Two-electron density-matrix bounds for ClPO, (6e, 6o)

The model geometry is Cs, with these bond lengths in Å: P–O 1.48; P–Cl 2.08. Angle: Cl–P–O 110°. H is the Coulomb Hamiltonian of 6 electrons in the 6 natural orbitals of a ¹A′ CASSCF/cc-pVDZ solution, with 17 inner orbitals (14 a′, 3 a″) kept full. This finite model is defined by its integrals in double precision, and its lower bounds say nothing about the continuum.

Orbitals (Cs labels; main atomic weights; outer means beyond the valence shells):
1 (a′): σ(P–O); O 2p 70%, P 3p 23%
2 (a′): O 2p
3 (a″): π(P–O); O 2p 71%, P 3p 25%
4 (a″): π*(P–O); P 3p 57%, O 2p 25%, non-valence 15%
5 (a′): partly outer
6 (a′): σ*(P–O); P 3p 43%, O 2p 15%, non-valence 26%

The determinant Φ with occupations |222000⟩ lies at −875.1151 hartree. E is H's lowest singlet eigenvalue, in millihartree (mEh) from there, and −E will be called the correlation energy. How closely does each positivity condition bound E, and what does it forbid?

Energy bounds are rounded outwards (lower ones down, upper ones up). The gaps and percentages that follow come from the printed numbers, and are rounded down where marked ≥.

⟨H⟩ is linear in the one- and two-electron density matrices (the moments), so its minimum under conditions that every state obeys is a lower bound, here certified in interval arithmetic. The minimizing moments are called the optimum. With annihilators a, occupations n = a†a and their total N, ⟨B†B⟩ ≥ 0 for any linear combination B of monomials aa (D), a†a† (Q) or a†a (G). For aaa (T1) or a†aa (T2), the three-electron terms cancel in ⟨B†B + BB†⟩ ≥ 0. The moments are spin-invariant, and obey the sum rules ⟨X(N − 6)⟩ = ⟨XS_z⟩ = 0 for X = 1 or a†a. So the 6 electrons form 6 singlet and 9 triplet pairs, as do the 6 holes. The 204 distinct moments fill blocks of these sizes.
operators | A′ | A″
D, Q, spin 0 | 13 | 8
D, Q, spin 1 | 7 | 8
G, spin 0 | 20 | 16
G, spin 1 | 20 | 16
T1, spin 1/2 | 36 | 34
T1, spin 3/2 | 8 | 12
T2, spin 1/2 | 112 | 104
T2, spin 3/2 | 44 | 46

H couples Φ by V = 176 mEh to a function with occupations |220200⟩ that lies Δ = 992 above it, so those two alone reach about Δ/2 − √(V² + Δ²/4) = −30. Full CI (95 ¹A′ functions) gives a state Ψ with the leading weights |222000⟩ 0.946, |220200⟩ 0.015, |211110⟩ 0.011, |121101⟩ 0.0094, |112011⟩ 0.0062, |202020⟩ 0.0052 and occupations 1.974, 1.969, 1.946, 0.054, 0.031, 0.027. Ψ proves E ≤ −119.972 and is numerically exact, so a lower bound's gap to that is its own slack. Among cheaper upper bounds, CISD (31 functions) gives −112.9, CISDT (64 functions) gives −113.3 and CISDTQ (89 functions) gives −119.809.

In the ladder, Pauli caps each spin orbital at one electron. An eigenvalue is the least value of a condition's mean square over B with coefficients of norm 1, and the last column has those below −10⁻⁵ of the next two conditions, at each optimum.
conditions | E ≥ | gap | gap over −E | seconds | eigenvalues
D | −1169 | 1049.028 | 874% | 0.02 | Q −1.6, G −5.2
D+Pauli | −998 | 878.028 | 732% | 0.02 | Q −1.0, G −2.7
DQ | −738 | 618.028 | 515% | 0.02 | G −1.2, T1 −0.25
DG | −126.52 | 6.548 | 5.5% | 0.04 | Q −0.022, T1 −0.016
DQG | −123.27 | 3.298 | 2.7% | 0.05 | T1 −0.0020, T2 −0.0033
DQG+T1 | −122.59 | 2.618 | 2.2% | 0.08 | T2 −0.0013
DQG+T2 | −120.480 | 0.508 | 0.42% | 0.4 | –
DQG+T1+T2 | −120.480 | 0.508 | 0.42% | 0.4 | –

D alone lets orbital 3 [π(P–O)] hold 2.61 electrons, and Pauli closes 16% of the D gap.

The D+Pauli optimum violates Q, for example on orbitals 1 [σ(P–O)] and 3 [π(P–O)]. Take B₁ = a†₁↑a†₁↓ and B₂ = a†₃↑a†₃↓.
rounded mean of | Ψ | D+Pauli
B₁†B₁ = (1−n₁↑)(1−n₁↓) = 1 − n₁↑ − n₁↓ + n₁↑n₁↓ | 0.005 | 0.890
B₂†B₂ = (1−n₃↑)(1−n₃↓) = 1 − n₃↑ − n₃↓ + n₃↑n₃↓ | 0.016 | 0.330
B₁†B₂ = a₁↓a₁↑a†₃↑a†₃↓ = a†₃↑a†₃↓a₁↓a₁↑ | 0.002 | −1.511
In the last column the cross term's size exceeds the Cauchy–Schwarz limit √(0.890×0.330) = 0.542. For B = B₁ + B₂, ⟨B†B⟩ = 0.890 + 0.330 − 2×1.511 = −1.802, against 0.025 in Ψ. In all, Q closes 30% of the D+Pauli gap. Imposing this 2×2 block alone gives E ≥ −974, or 9.2% of the gain from Q. All of Q on these 2 orbitals gives E ≥ −970, or 11% of that gain.

The DQ optimum violates G, for example on orbitals 1 [σ(P–O)], 3 [π(P–O)], 4 [π*(P–O)] and 6 [σ*(P–O)]. Take B₁ = a†₄↓a₃↓, B₂ = a†₆↑a₁↑ and B₃ = a†₃↑a₄↑.
rounded mean of | Ψ | DQ
B₁†B₁ = n₃↓(1−n₄↓) = n₃↓ − n₃↓n₄↓ | 0.972 | 0.883
B₂†B₂ = n₁↑(1−n₆↑) = n₁↑ − n₁↑n₆↑ | 0.986 | 0.882
B₃†B₃ = (1−n₃↑)n₄↑ = n₄↑ − n₃↑n₄↑ | 0.026 | 0.117
B₁†B₂ = a†₃↓a₄↓a†₆↑a₁↑ = −a†₃↓a†₆↑a₄↓a₁↑ | −0.011 | 0.000
B₁†B₃ = a†₃↓a₄↓a†₃↑a₄↑ = a†₃↑a†₃↓a₄↓a₄↑ | −0.123 | −0.324
B₂†B₃ = a†₁↑a₆↑a†₃↑a₄↑ = −a†₁↑a†₃↑a₆↑a₄↑ | 0.039 | 0.320
For B = B₁ − B₂ + 2B₃, the last column gives ⟨B†B⟩ = 0.883 + 0.882 + 4×0.117 − 2×0.000 − 4×0.324 − 4×0.320 = −0.343, against 1.436 in Ψ. In all, G closes 99.5% of the DQ gap. Imposing this 3×3 block alone gives E ≥ −705, or 5.4% of the gain from G. All of G on these 4 orbitals gives E ≥ −487, or 41% of that gain.

The DG optimum violates Q, for example on orbitals 2 [O 2p], 3 [π(P–O)] and 4 [π*(P–O)]. Take B₁ = a†₄↑a†₄↓, B₂ = a†₃↑a†₃↓ and B₃ = a†₂↑a†₂↓.
rounded mean of | Ψ | DG
B₁†B₁ = (1−n₄↑)(1−n₄↓) = 1 − n₄↑ − n₄↓ + n₄↑n₄↓ | 0.962 | 0.962
B₂†B₂ = (1−n₃↑)(1−n₃↓) = 1 − n₃↑ − n₃↓ + n₃↑n₃↓ | 0.016 | 0.020
B₃†B₃ = (1−n₂↑)(1−n₂↓) = 1 − n₂↑ − n₂↓ + n₂↑n₂↓ | 0.006 | 0.006
B₁†B₂ = a₄↓a₄↑a†₃↑a†₃↓ = a†₃↑a†₃↓a₄↓a₄↑ | −0.123 | −0.139
B₁†B₃ = a₄↓a₄↑a†₂↑a†₂↓ = a†₂↑a†₂↓a₄↓a₄↑ | −0.016 | −0.027
B₂†B₃ = a₃↓a₃↑a†₂↑a†₂↓ = a†₂↑a†₂↓a₃↓a₃↑ | 0.003 | −0.004
For B = B₁ + 5B₂ + 4B₃, the last column gives ⟨B†B⟩ = 0.962 + 25×0.020 + 16×0.006 − 10×0.139 − 8×0.027 − 40×0.004 = −0.208, against 0.220 in Ψ. In all, Q closes 50% of the DG gap. Imposing this 3×3 block alone gives E ≥ −126.25, or 8.3% of the gain from Q. All of Q on these 3 orbitals gives E ≥ −126.22, or 9.2% of that gain.

The DQG optimum violates T1, for example on orbitals 3 [π(P–O)] and 4 [π*(P–O)]. For B = a₄↓a₄↑a₃↑ (braces are anticommutators), {B†, B} = n₃↑n₄↑n₄↓ + (1−n₃↑)(1−n₄↑)(1−n₄↓) = 1 − n₃↑ − n₄↑ − n₄↓ + n₃↑n₄↑ + n₃↑n₄↓ + n₄↑n₄↓ has the mean 0.0007 in Ψ, but −0.0005 in that optimum. In all, T1 closes 21% of the DQG gap. Imposing this inequality alone gives E ≥ −123.25, or 2.9% of the gain from T1. All of T1 on these 2 orbitals gives E ≥ −123.25, or 2.9% of that gain.

The DQG optimum violates T2, for example on orbitals 1 [σ(P–O)], 3 [π(P–O)] and 4 [π*(P–O)]. For B = a†₁↓a₄↑a₃↑, {B†, B} = (1−n₁↓)n₃↑n₄↑ + n₁↓(1−n₃↑)(1−n₄↑) = n₁↓ − n₁↓n₃↑ − n₁↓n₄↑ + n₃↑n₄↑ has the mean 0.0007 in Ψ, but −0.0004 in that optimum. In all, T2 closes 85% of the DQG gap. Imposing this inequality alone gains next to nothing. All of T2 on these 3 orbitals gives E ≥ −123.25, or 0.7% of the gain from T2.

T2 closes 81% of the DQG+T1 gap. Its eigenvalue −0.0013 at that optimum belongs to B = 0.56 n₄↑a₃↑ + 0.40 a†₄↓a₄↑a₃↓ − 0.22 n₃↓a₃↑ + 0.22 n₅↑a₃↑ + 0.18 n₆↑a₃↑ + …

The optima's moments, here and above, are uncertified. In this selection, n with no arrow counts both spins, and S is an orbital's spin.
rounded mean of | Ψ | DQG+T1+T2 | DQG+T1 | DQG | DQ
n₁ | 1.974 | 1.973 | 1.972 | 1.972 | 1.765
n₂ | 1.969 | 1.968 | 1.967 | 1.966 | 1.763
n₃ | 1.946 | 1.945 | 1.943 | 1.941 | 1.765
n₄ | 0.054 | 0.055 | 0.058 | 0.060 | 0.235
n₅ | 0.031 | 0.031 | 0.032 | 0.033 | 0.237
n₆ | 0.027 | 0.027 | 0.028 | 0.028 | 0.235
a†₄↑a†₄↓a₃↓a₃↑ | −0.124 | −0.124 | −0.129 | −0.134 | −0.324
a†₅↑a†₅↓a₂↓a₂↑ | −0.074 | −0.075 | −0.077 | −0.079 | −0.316
a†₆↑a†₆↓a₁↓a₁↑ | −0.066 | −0.066 | −0.068 | −0.070 | −0.318
S₃·S₄ | −0.014 | −0.014 | −0.014 | −0.013 | 0.000
S₂·S₅ | −0.012 | −0.012 | −0.013 | −0.012 | −0.004

So −120.480 ≤ E ≤ −119.972. CISD provably holds at least 112.9/123.27 ≥ 91.5% of the correlation energy by DQG, and 112.9/120.480 ≥ 93.7% by DQG+T1+T2.